Weighted clusters for a compass–Γ-type model on the quartz net, K = (−1, −1), Γ = 0.2

Spins 1/2 with Pauli matrices σ = (X, Y, Z) sit on the infinite quartz net (a chiral four-coordinated net). Its 3D cell has three sites (A1, A2, B), and A2(−1,−1,0) is A2 shifted by (−1,−1,0) cells. Each cell's six bonds form two symmetry classes:
class 1, K₁ = −1: x-bonds A1–A2, A1–A2(−1,−1,0) (making chains)
class 2, K₂ = −1: y-bonds A1–B(0,0,1), A2–B(1,0,0); z-bonds A1–B(0,−1,1), A2–B (making sheets)
H = Σ K σᵞᵢσᵞⱼ + Γ Σ (σᵅᵢσᵝⱼ + σᵝᵢσᵅⱼ) counts each bond once, with Γ = 0.2. Here γ is the bond's own axis, and α and β are the other two. Bound the ground-state energy per site, e.

Bounds are rounded outwards (lower ones down, upper ones up). Unless stated otherwise, gaps and percentages come from the printed numbers.

Let k₁, k₂ be the means of ⟨σᵞσᵞ⟩ over each class and g₁, g₂ those of ⟨σᵅσᵝ + σᵝσᵅ⟩ over each class. Then e = −(2/3)k₁ − (4/3)k₂ + (2/15)g₁ + (4/15)g₂. A symmetry that permutes the bonds' axes permutes X, Y and Z with them, by a rotation that includes time reversal if the permutation is odd. One bond is diagonal in Bell states, with levels 1, 1, −1.4, −0.6. Term by term, e ≥ −2 × 1.4 = −2.8000.

Any state bounds e from above. These repeat a unit along the given cell vectors, perhaps with commuting or disjoint gates on top, so that interval arithmetic can evaluate them on the infinite lattice.
optimized unit | repeated by | e ≤
three unentangled spins | (1,0,0) (0,1,0) (0,0,1) | −0.9848
three spins with 6 commuting gates exp(−iθSᶻSᶻ), one a bond, in local axes | (1,0,0) (0,1,0) (0,0,1) | −1.1331
one 15-site cluster | (2,1,1) (1,1,−1) (1,−1,0) | −1.1150
one 15-site cluster joined by three 4-site and one 3-site gate | (2,1,1) (1,1,−1) (1,−1,0) | −1.1813

For Anderson's cluster bound, spread one cell's total couplings, −2 for k₁, −4 for k₂, 0.4 for g₁ and 0.8 for g₂, over the matching terms in a cluster, to make an operator W. Averaged over its symmetry copies, ⟨W⟩ = 3e in the ground state, so e ≥ λ/3 for its lowest eigenvalue λ. The weights can be tuned, and other terms added with weights that cancel over equivalent places, since neither changes that average. These are five of 38 clusters tried with tuned weights, each the best trade-off of bound and simplicity in its size range, except II, picked as a weaker contrast:
I, A1 with its four neighbours: A1, A2, A2(−1,−1,0), B(0,0,1), B(0,−1,1)
II, a hexagon: A1, A2, B, A2(−1,0,0), A1(0,1,0), B(0,0,1)
III, a class-2 bond with five of its six neighbours: A1, B(0,0,1), A2, A2(0,0,1), B(0,−1,1), A2(−1,−1,0), A2(−1,0,1)
IV, a class-2 bond with its six neighbours: A1, B(0,0,1), A2, A2(0,0,1), A1(0,1,0), B(0,−1,1), A2(−1,−1,0), A2(−1,0,1)
V, B with its four neighbours and six further sites: B, A2, A1(0,0,−1), A2(−1,0,0), A1(0,1,−1), A1, A1(0,1,0), A2(0,0,−1), A2(−1,0,−1), B(0,0,1), B(0,0,−1)

The table has certified lower bounds on e, with the number of free weights in brackets. The gap is from a row's best bound to the best trial state's energy, relative to that energy's magnitude, 1.1813.
cluster | sites | bonds by class | equal weights | tuned weights | added pair terms | added four-site terms | gap | seconds
I | 5 | 2+2 | −1.5388 | none free | −1.5388 (3) | none free | 30% | <0.1
II | 6 | 2+4 | −1.5790 | none free | none free | none free | 34% | <0.1
III | 7 | 2+4 | −1.6053 | −1.4914 (8) | −1.4541 (80) | not run | 23% | 3
IV | 8 | 2+5 | −1.6133 | −1.4605 (10) | −1.3831 (120) | not run | 17% | 10
V | 11 | 4+8 | −1.5365 | −1.5203 (2) | −1.5129 (36) | not run | 28% | 13
On IV, tuned weights close 35% of the gap from −1.6133 and added pair terms 18%. The 8 sites of IV beat the 11 of V by 0.1298.

Number the sites of IV from 1 to 8. Each row's terms share its weight evenly.
for | terms | equal weight | mean in a ground state of that W | tuned weight
k₁ | 1–3 | −1 | 0.848 | −1
k₁ | 1–7 | −1 | 0.848 | −1
k₂ | 1–2 | −0.8 | 0.228 | −1.78
k₂ | 1–6 | −0.8 | 0.406 | −1.51
k₂ | 2–4 | −0.8 | 0.817 | −0.21
k₂ | 2–5 | −0.8 | 0.817 | −0.22
k₂ | 2–8 | −0.8 | 0.497 | −0.28
g₁ | 1–3 | 0.2 | −0.573 | 0.2
g₁ | 1–7 | 0.2 | −0.573 | 0.2
g₂ | 1–2 | 0.16 | −0.792 | 0.24
g₂ | 1–6 | 0.16 | −1.223 | 0.07
g₂ | 2–4 | 0.16 | −0.543 | 0.18
g₂ | 2–5 | 0.16 | −0.543 | 0.18
g₂ | 2–8 | 0.16 | −1.291 | 0.13
Equal weights let k₂ be 0.228 on 1–2 but 0.817 on the equivalent 2–4. Tuning gives these two terms the weights −1.8 and −0.21, and both means become 0.532 in a mixture of the tuned W's lowest states. With these rounded weights, interval Cholesky factorization proves W ≥ −4.3815, so e ≥ −1.4605.

That optimum still tells apart operators that the lattice makes equivalent. Added terms equalize the sets (a), (b) and (c) in turn, each the best of up to four tried, using three of the 110 further free weights.
set | added terms | mean just before its turn | weight
(a) | X₃Z₅ | −0.637 | −0.197
(a) | Z₃X₅ | 0.327 | 0.197
(b) | Y₂Z₃ | −0.083 | 0.162
(b) | Z₆Y₇ | −0.499 | −0.162
(c) | X₁X₈ | 0.399 | 0.052
(c) | X₄X₅ | 0.123 | −0.052
The 14 earlier weights are now −1.35, −0.65, −1.576, −1.404, −0.209, −0.538, −0.273, 0.113, 0.287, 0.344, 0.039, 0.169, 0.122, 0.126. With this rounding, W ≥ −4.2606, so e ≥ −1.4202, a gain of 0.0403. With unrounded weights, the three steps bring 64.3%, 29.4% and 6.3% of the gain. The table's −1.3831 comes from a separate certificate, with all 120 free weights tuned to seven decimals.

The best lower bound is the table's entry for IV with added pair terms, whose certificate isn't printed. So −1.3831 ≤ e ≤ −1.1813, which is 0.1965 to 0.3983 below the unentangled state's −0.9848. Diagonalizing 12 sites with periods (1,2,0) (1,0,1) (1,0,−1) gives an uncertified −1.2056.
uncertified mean | optimum of cluster IV | best trial state | difference × coefficient in e
k₁ | 0.6304 | 0.6924 | −0.0413
k₂ | 0.4989 | 0.3626 | 0.1817
g₁ | −0.6060 | −0.0453 | 0.0748
g₂ | −0.8131 | −0.8633 | −0.0134
The last column adds up to 0.2018, which is cluster IV's gap.

Retuning cluster IV, without added terms, at other values of Γ gives these bounds, beside its uncertified means:
Γ | e ≥ | k₁ | k₂ | g₁ | g₂
−0.4 | −1.8266 | 0.56 | 0.52 | 0.90 | 0.97
−0.2 | −1.4605 | 0.60 | 0.53 | 0.75 | 0.94
0 | −1.1548 | 0.58 | 0.58 | −0.001 | −0.15
0.4 | −1.8266 | 0.56 | 0.52 | −0.90 | −0.97
0.6 | −2.2100 | 0.54 | 0.51 | −0.95 | −0.98
1 | −3.0001 | 0.50 | 0.50 | −1.00 | −1.00
Used as a trial state at another Γ, the original ground state has energy e + ((2/3)g₁ + (4/3)g₂)(Γ − 0.2), which can't be below that row's bound. Since e ≤ −1.1813, Γ = 1 gives (2/3)g₁ + (4/3)g₂ ≥ (−3.0001 + 1.1813)/0.8 ≥ −2.274 and Γ = 0 gives (2/3)g₁ + (4/3)g₂ ≤ (−1.1548 + 1.1813)/(−0.2) ≤ −0.132.